A particle in a polyomino of 16 squares with four partitions

· A B C D ·
· E F G H I
· J K L M ·
N O P · · ·

A to P are unit squares. Walls of zero thickness stand between B and F, between E and F, between G and H and between K and P. Bound the lowest eigenvalue λ of the continuum −∇² in the lettered region, with ψ = 0 on its walls. How is the kinetic energy shared between the directions?

Bounds, including the ranges in percent, are rounded outwards (lower ones down, upper ones up). Gaps and those ranges come from the printed bounds.

Enlarging the region lowers λ, so the enclosing 6×4 box gives λ ≥ π²(1/36 + 1/16) ≥ 0.8910. Rounding it into a disc of the same area 16 also lowers it (Faber–Krahn), so λ ≥ 2.4048²π/16 ≥ 1.135. Along a wall-to-wall chord of length ℓ, the kinetic energy is at least π²/ℓ² per unit probability. Summed over the axis-parallel chords through a point, 1/ℓ² is 1/16 + 1/16 = 1/8 in A and J; 1/16 + 1/9 = 25/144 in C, D, L, M and O; 1/16 + 1/4 = 5/16 in K; 1/9 + 1/4 = 13/36 in G and H; 1/4 + 1/4 = 1/2 in F; 1/16 + 1 = 17/16 in B and E; and no less in I, N and P. So λ ≥ π²/8 ≥ 1.233.

The inscribed 2×2 rectangle FGKL gives λ ≤ π²/2 ≤ 4.935. A better trial state mixes the normalized ground states of three rectangles, each extended by zero: u₁ on FGKL (2×2, level 4.935), u₂ on JKLM (4×1, level 10.49) and u₃ on CGL (1×3, level 10.97). Where they overlap, (∫uᵢuⱼ, ∫∇uᵢ·∇uⱼ) is (0.509, 1.58) for u₁u₂; (0.486, 1.74) for u₁u₃; (0.207, 0.356) for u₂u₃. These are rounded to the safe side, and ψ = 10u₁ + 2u₂ + u₃ has ∫ψ² ≥ 135.908 and ∫|∇ψ|² ≤ 645.854, so λ ≤ 4.753.

Hersch's method gives each shared edge its own number p, and adds p∫ψ² over that edge to the energy on one side and −p∫ψ² on the other, which changes nothing in total. Each square then separates into intervals with these Robin coefficients at their ends (∞ at walls), and λ is at least the lowest square's level. The table gives each interval's two coefficients and its ground state, with rounded constants and coordinates measured within the square, and adds up the exact levels, each rounded down.

square | x ends: ground state | y ends: ground state | level ≥
A | (∞, −0.3): sin(1.35x) | (−0.3, ∞): sin(1.35(1−y)) | 1.82 + 1.82 = 3.64
B | (0.3, −2.5): cosh(2.53x + 0.12) | (∞, ∞): sin(πy) | −6.38 + 9.86 = 3.48
C | (2.5, 1.1): sin(1.60x + 0.57) | (−0.6, ∞): sin(1.05(1−y)) | 2.56 + 1.10 = 3.66
D | (−1.1, ∞): sinh(0.553(1−x)) | (0.8, ∞): sin(1.96(1−y)) | −0.31 + 3.83 = 3.52
E | (∞, ∞): sin(πx) | (−2.5, 0.3): cosh(2.53(1−y) + 0.12) | 9.86 − 6.38 = 3.48
F | (∞, −0.4): sin(1.26x) | (−0.2, ∞): sin(1.43(1−y)) | 1.59 + 2.05 = 3.64
G | (0.4, ∞): sin(1.79(1−x)) | (−0.2, 0.6): cos(0.497y + 0.38) | 3.20 + 0.24 = 3.44
H | (∞, 2.5): sin(2.38x) | (−1, −0.8): cosh(1.46(1−y) − 0.62) | 5.66 − 2.13 = 3.53
I | (−2.5, ∞): sinh(2.46(1−x)) | (∞, ∞): sin(πy) | −6.08 + 9.86 = 3.78
J | (∞, −0.6): sin(1.05x) | (1, 2.5): sin(1.57(1−y) + 0.56) | 1.10 + 2.47 = 3.57
K | (0.6, 0.1): cos(0.782x − 0.65) | (∞, 0.2): sin(1.69y) | 0.61 + 2.85 = 3.46
L | (−0.1, 1.2): cos(0.841x + 0.12) | (∞, 0.2): sin(1.69y) | 0.70 + 2.85 = 3.55
M | (−1.2, ∞): sinh(0.790(1−x)) | (∞, 1): sin(2.03y) | −0.63 + 4.11 = 3.48
N | (∞, −2.5): sinh(2.46x) | (∞, ∞): sin(πy) | −6.08 + 9.86 = 3.78
O | (2.5, 2.5): cos(1.86x − 0.93) | (∞, −1): y | 3.46
P | (−2.5, ∞): sinh(2.46(1−x)) | (∞, ∞): sin(πy) | −6.08 + 9.86 = 3.78

Hence λ ≥ 3.44, set by G. Subdividing tightens this. Each row below uses the optimal p on its grid for the lower bound, and Rayleigh–Ritz with piecewise biquadratic functions for the upper one. Graded parts grow as 1:3:5:… from both ends.

parts per side | numbers p | functions | lower | upper | gap/upper | time
1 | 18 | 35 | 3.53 | 4.34 | 19% | 10 ms
2 equal | 100 | 199 | 3.79 | 4.24 | 11% | 30 ms
4 equal | 456 | 911 | 3.96 | 4.19 | 5.5% | 80 ms
8 equal | 1936 | 3871 | 4.04 | 4.17 | 3.1% | 0.3 s
8 graded | 1936 | 3871 | 4.098 | 4.149 | 1.2% | 0.3 s
16 graded | 7968 | 15935 | 4.128 | 4.144 | 0.39% | 1.4 s

The certificate's 3.44 closes 76% of the gap between the chords' 1.233 and the upper bound 4.144.

Let T be the ground state's kinetic energy along the x axis. Multiplying that term by t is the same as dividing lengths along the axis by √t, and the new level is at most 4.144 + (t − 1)T.

t | lower | upper | hence
0.25 | 2.383 | 2.398 | T ≤ 2.35
0.64 | 3.395 | 3.417 | T ≤ 2.09
0.81 | 3.751 | 3.774 | T ≤ 2.07
1.21 | 4.500 | 4.529 | T ≥ 1.69
1.44 | 4.893 | 4.924 | T ≥ 1.70
4 | 8.224 | 8.275 | T ≥ 1.36

With 4.128 ≤ λ ≤ 4.144, T is 41% to 51% of λ along x (the best trial state has 45.5%).